A parabolic quantum dot with Dresselhaus coupling in a magnetic field

An electron in the continuum plane has H = ½π² + 18r² + 0.75(σ_xπ_x − σ_yπ_y), with π = p + 1.75(−y, x) for a field B = 3.5, Pauli matrices σ and ħ = m = e = 1. Enclose E, the lowest level with J = L_z − σ_z/2 = −5/2.

Bounds, including intermediate ones, are rounded outwards (lower ones down, upper ones up). Relative gaps and percentages come from the printed numbers.

The Fock–Darwin frequencies are Ω = √(36 + 3.0625) = 6.25 and Ω ± B/2 = 8 and 4.5. With n₊ and n₋ circular quanta, L_z = n₊ − n₋ and the energy is 6.25 + 8n₊ + 4.5n₋. The coupling raises n₊ while turning ↓ to ↑, with the squared element (0.75·8)²(n₊ + 1)/6.25 = 5.76(n₊ + 1), and raises n₋ while turning ↑ to ↓, with 1.8225(n₋ + 1). The sector is a chain with energies aᵢ and bonds bᵢ from i to i + 1:
i | n₊, n₋, spin | aᵢ | bᵢ²
0 | 0, 2, ↑ | 15.25 | 5.4675
1 | 0, 3, ↓ | 19.75 | 5.76
2 | 1, 3, ↑ | 27.75 | 7.29
3 | 1, 4, ↓ | 32.25 | 11.52
4 | 2, 4, ↑ | 40.25 | 9.1125
5 | 2, 5, ↓ | 44.75 | 17.28
6 | 3, 5, ↑ | 52.75 | 10.935
7 | 3, 6, ↓ | 57.25 | 23.04

Read as a gauge field, the coupling costs 0.5625, and the diamagnetic inequality gives H ≥ 6 − 0.5625 = 5.4375. Completing a square on each mode instead leaves 6.25 − 0.72 for ↓ and 6.25 − 0.405 for ↑, so H ≥ 5.53.

Cutting the chain gives upper bounds. For lower bounds, Cauchy–Schwarz trades each bond b of the tail for shifts −w and −b²/w of its two sites. If the tail then stays above ε, there are at most as many levels below ε as negative pivots dᵢ = aᵢ − ε − bᵢ²/dᵢ₊₁.

Keep 3 sites, with w alternating between 0.42 and 0.47 from b₂ on. Site 3 becomes 32.25 − 0.47 − 7.29/0.42 ≥ 14.4228, and site 4 becomes 40.25 − 0.42 − 11.52/0.47 ≥ 15.3193. Every two sites these rise by 8.2 and 0.24. At ε = 14.1838:
  d₂ = 13.5662 − 0.42 ≈ 13.1462
  d₁ = 5.5662 − 5.76/13.1462 ≈ 5.1280506
  d₀ = 1.0662 − 5.4675/5.1280506 ≈ 0.0000054
With no negative pivots, E ≥ 14.1838. The plain cut at ε = 14.1862 has
  d₂ = 13.5638
  d₁ = 5.5638 − 5.76/13.5638 ≈ 5.13914
  d₀ = 1.0638 − 5.4675/5.13914 ≈ −0.000094
With one negative pivot, E ≤ 14.1862.

Keep 6 sites, with w alternating between 0.47 and 0.26 from b₅ on. Site 6 becomes 52.75 − 0.26 − 17.28/0.47 ≥ 15.724042553, and site 7 becomes 57.25 − 0.47 − 10.935/0.26 ≥ 14.722307692. Every two sites these rise by 0.24 and 5.5. At ε = 14.183840007:
  d₅ = 30.566159993 − 0.47 ≈ 30.09616
  d₄ = 26.066159993 − 9.1125/30.09616 ≈ 25.7633805
  d₃ = 18.066159993 − 11.52/25.7633805 ≈ 17.619013703
  d₂ = 13.566159993 − 7.29/17.619013703 ≈ 13.1524024398
  d₁ = 5.566159993 − 5.76/13.1524024398 ≈ 5.12821718929
  d₀ = 1.066159993 − 5.4675/5.12821718929 ≈ 0.00000000051
With no negative pivots, E ≥ 14.183840007. The plain cut at ε = 14.183840019 has
  d₅ = 30.566159981
  d₄ = 26.066159981 − 9.1125/30.56616 ≈ 25.768036
  d₃ = 18.066159981 − 11.52/25.768036 ≈ 17.61909448
  d₂ = 13.566159981 − 7.29/17.61909448 ≈ 13.1524043247
  d₁ = 5.566159981 − 5.76/13.1524043247 ≈ 5.12821724005
  d₀ = 1.066159981 − 5.4675/5.12821724005 ≈ −0.00000000093
With one negative pivot, E ≤ 14.183840019.

In exact arithmetic, with gaps relative to the oscillator energy 6.25:
sites | first w | lower | upper | relative gap | seconds
1 | 1.1 | 14.1 | 15.3 | 0.19 | 0.03
2 | 0.47 | 14.178 | 14.256 | 0.012 | 0.04
3 | 0.42 | 14.1838 | 14.1862 | 3.8e-4 | 0.04
4 | 0.47 | 14.183836 | 14.183899 | 1.0e-5 | 0.04
5 | 0.31 | 14.18383999 | 14.18384071 | 1.2e-7 | 0.04
6 | 0.47 | 14.183840007 | 14.183840019 | 1.9e-9 | 0.04

The eigenstate's weights on sites 0 to 5 are about 0.8230, 0.1711, 0.0057, 1.3e-4, 2.3e-6 and 2.3e-8 (uncertified). The unrounded weights of all sites give ⟨σ_z⟩ ≈ 0.658. Second-order perturbation theory from site 0 gives 15.25 − 5.4675/4.5 ≈ 14.035, which is below the best lower bound by 2.4% of 6.25.

The lowest level at six values of J:
J | without the coupling | lower | upper
3/2 | 14.25 | 12.98715 | 12.98716
1/2 | 6.25 | 5.57480 | 5.57481
−1/2 | 6.25 | 5.84093 | 5.84094
−3/2 | 10.75 | 9.99257 | 9.99258
−5/2 | 15.25 | 14.18384 | 14.18385
−7/2 | 19.75 | 18.40361 | 18.40362
Of these, J = 1/2 is the lowest. Any other J has n₊ ≥ 2 or n₋ ≥ 4, so its quanta carry at least 16. Completing squares with a share 0.2 of that energy absorbs the coupling, and leaves at least 6.25 + 0.8·16 + min(−0.72/0.2, −0.405/0.2) ≥ 15.450, so J = 1/2 is the ground state.